Power iteration with two-sided bounds for the quantum dimer model on a graph of ten sites and 18 bonds

The bonds ⟨ij⟩ are 1–2, 1–3, 2–4, 2–5, 3–4, 3–5, 3–6, 3–7, 4–5, 4–8, 4–9, 5–6, 5–7, 5–9, 5–10, 6–10, 7–8, 9–10. The states are the coverings of all sites by disjoint bonds. Each way of re-pairing two dimers has amplitude −t, and adds v to the energy of the covering that allows it. Enclose the lowest eigenvalue E₀ for
  (a) t = 1; v = 5
  (b) t = 3; v = −1
  (c) t = 2; v = −3
  (d) t = 3; v = 5

Bounds are rounded outwards (lower ones down, upper ones up). Percentages come from the rounded numbers as printed.

(a) No off-diagonal element is positive, so by Perron–Frobenius some ground state is nonnegative and has every symmetry. Up to the site permutation (1 8)(2 7)(3 4)(6 9), the amplitudes (with their weights) are ψ₁ on [1–2 3–4 5–6 7–8 9–10] (2), ψ₂ on [1–2 3–5 4–9 6–10 7–8] (2), ψ₃ on [1–2 3–6 4–8 5–7 9–10] (2), ψ₄ on [1–2 3–6 4–9 5–10 7–8] (1), ψ₅ on [1–2 3–7 4–8 5–6 9–10] (2), ψ₆ on [1–2 3–7 4–8 5–9 6–10] (2). The weight w counts the configurations that share an amplitude. H is symmetric for the squared norm Σ wψ², and ⟨H⟩ = Σ wψ(Hψ)/Σ wψ². On the amplitudes, H acts as
  (Hψ)₁ = 19ψ₁ − ψ₂ − ψ₅ − ψ₆
  (Hψ)₂ = −ψ₁ + 15ψ₂ − ψ₃ − ψ₄
  (Hψ)₃ = −ψ₂ + 10ψ₃ − ψ₅
  (Hψ)₄ = −2ψ₂ + 10ψ₄
  (Hψ)₅ = −ψ₁ − ψ₃ + 15ψ₅ − ψ₆
  (Hψ)₆ = −ψ₁ − ψ₅ + 10ψ₆

For any positive ψ, E₀ lies between the least and the greatest ratio Hψ/ψ (Collatz–Wielandt), taken entry by entry. A well-chosen constant minus H amplifies the ground state. Apply 18 − H repeatedly, removing common factors. Each row gives valid bounds, rounded outwards, with the first entry that sets each, and the best are kept:
ψ | Hψ | least ratio | greatest ratio
(1, 1, 1, 1, 1, 1) | (16, 12, 8, 8, 12, 8) | 8.0000 (ψ₃) | 16.0000 (ψ₁)
(1, 3, 5, 5, 3, 5) | (8, 34, 44, 44, 34, 46) | 8.0000 (ψ₁) | 11.3334 (ψ₂)
(5, 10, 23, 23, 10, 22) | (53, 99, 210, 210, 100, 205) | 9.1304 (ψ₃) | 10.6000 (ψ₁)
(37, 81, 204, 204, 80, 191) | (351, 770, 1879, 1878, 768, 1793) | 9.2058 (ψ₄) | 9.6000 (ψ₅)
The last ψ has ⟨H⟩ = 2108264/226470 ≤ 9.3093.

Hence 9.2058 ≤ E₀ ≤ 9.3093, a gap of 15% of the trial energy's depth below the best unsymmetrized configuration (at 10). Numerically (uncertified) E₀ ≈ 9.2934, so the lower bound has 85% of the slack.

(b) Now
  (Hψ)₁ = −7ψ₁ − 3ψ₂ − 3ψ₅ − 3ψ₆
  (Hψ)₂ = −3ψ₁ − 3ψ₂ − 3ψ₃ − 3ψ₄
  (Hψ)₃ = −3ψ₂ − 2ψ₃ − 3ψ₅
  (Hψ)₄ = −6ψ₂ − 2ψ₄
  (Hψ)₅ = −3ψ₁ − 3ψ₃ − 3ψ₅ − 3ψ₆
  (Hψ)₆ = −3ψ₁ − 3ψ₅ − 2ψ₆

Apply −H repeatedly:
ψ | Hψ | least ratio | greatest ratio
(1, 1, 1, 1, 1, 1) | (−16, −12, −8, −8, −12, −8) | −16.0000 (ψ₁) | −8.0000 (ψ₃)
(4, 3, 2, 2, 3, 2) | (−52, −33, −22, −22, −33, −25) | −13.0000 (ψ₁) | −11.0000 (ψ₂)
(52, 33, 22, 22, 33, 25) | (−637, −387, −242, −242, −396, −305) | −12.2500 (ψ₁) | −11.0000 (ψ₃)
(637, 387, 242, 242, 396, 305) | (−7723, −4524, −2833, −2806, −4740, −3709) | −12.1607 (ψ₆) | −11.5950 (ψ₄)
The last ψ has ⟨H⟩ = −21407472/1786450 ≤ −11.9832.

Hence −12.1607 ≤ E₀ ≤ −11.9832, a gap of 2.2% of the trial energy's depth below the best unsymmetrized configuration (at −4). Numerically E₀ ≈ −11.9897, so the lower bound has 96% of the slack.

(c) Now
  (Hψ)₁ = −14ψ₁ − 2ψ₂ − 2ψ₅ − 2ψ₆
  (Hψ)₂ = −2ψ₁ − 9ψ₂ − 2ψ₃ − 2ψ₄
  (Hψ)₃ = −2ψ₂ − 6ψ₃ − 2ψ₅
  (Hψ)₄ = −4ψ₂ − 6ψ₄
  (Hψ)₅ = −2ψ₁ − 2ψ₃ − 9ψ₅ − 2ψ₆
  (Hψ)₆ = −2ψ₁ − 2ψ₅ − 6ψ₆

Apply −6 − H repeatedly:
ψ | Hψ | least ratio | greatest ratio
(1, 1, 1, 1, 1, 1) | (−20, −15, −10, −10, −15, −10) | −20.0000 (ψ₁) | −10.0000 (ψ₃)
(14, 9, 4, 4, 9, 4) | (−240, −125, −60, −60, −125, −70) | −17.5000 (ψ₆) | −13.8888 (ψ₂)
(156, 71, 36, 36, 71, 46) | (−2560, −1095, −500, −500, −1115, −730) | −16.4103 (ψ₁) | −13.8888 (ψ₃)
The last ψ has ⟨H⟩ = (−798720 − 155490 − 36000 − 18000 − 158330 − 67160)/(48672 + 10082 + 2592 + 1296 + 10082 + 4232) ≤ −16.0312.

Hence −16.4103 ≤ E₀ ≤ −16.0312, a gap of 9.4% of the trial energy's depth below the best unsymmetrized configuration (at −12). Numerically E₀ ≈ −16.0941, so the lower bound has 83% of the slack.

(d) Now
  (Hψ)₁ = 17ψ₁ − 3ψ₂ − 3ψ₅ − 3ψ₆
  (Hψ)₂ = −3ψ₁ + 15ψ₂ − 3ψ₃ − 3ψ₄
  (Hψ)₃ = −3ψ₂ + 10ψ₃ − 3ψ₅
  (Hψ)₄ = −6ψ₂ + 10ψ₄
  (Hψ)₅ = −3ψ₁ − 3ψ₃ + 15ψ₅ − 3ψ₆
  (Hψ)₆ = −3ψ₁ − 3ψ₅ + 10ψ₆

Apply 17 − H repeatedly:
ψ | Hψ | least ratio | greatest ratio
(1, 1, 1, 1, 1, 1) | (8, 6, 4, 4, 6, 4) | 4.0000 (ψ₃) | 8.0000 (ψ₁)
(9, 11, 13, 13, 11, 13) | (48, 60, 64, 64, 60, 70) | 4.9230 (ψ₃) | 5.4546 (ψ₂)
(105, 127, 157, 157, 127, 151) | (570, 648, 808, 808, 666, 814) | 5.1023 (ψ₂) | 5.4286 (ψ₁)
The last ψ has ⟨H⟩ = (119700 + 164592 + 253712 + 126856 + 169164 + 245828)/(22050 + 32258 + 49298 + 24649 + 32258 + 45602) ≤ 5.2391.

Hence 5.1023 ≤ E₀ ≤ 5.2391, a gap of 2.9% of the trial energy's depth below the best unsymmetrized configuration (at 10). Numerically E₀ ≈ 5.2345, so the lower bound has 97% of the slack.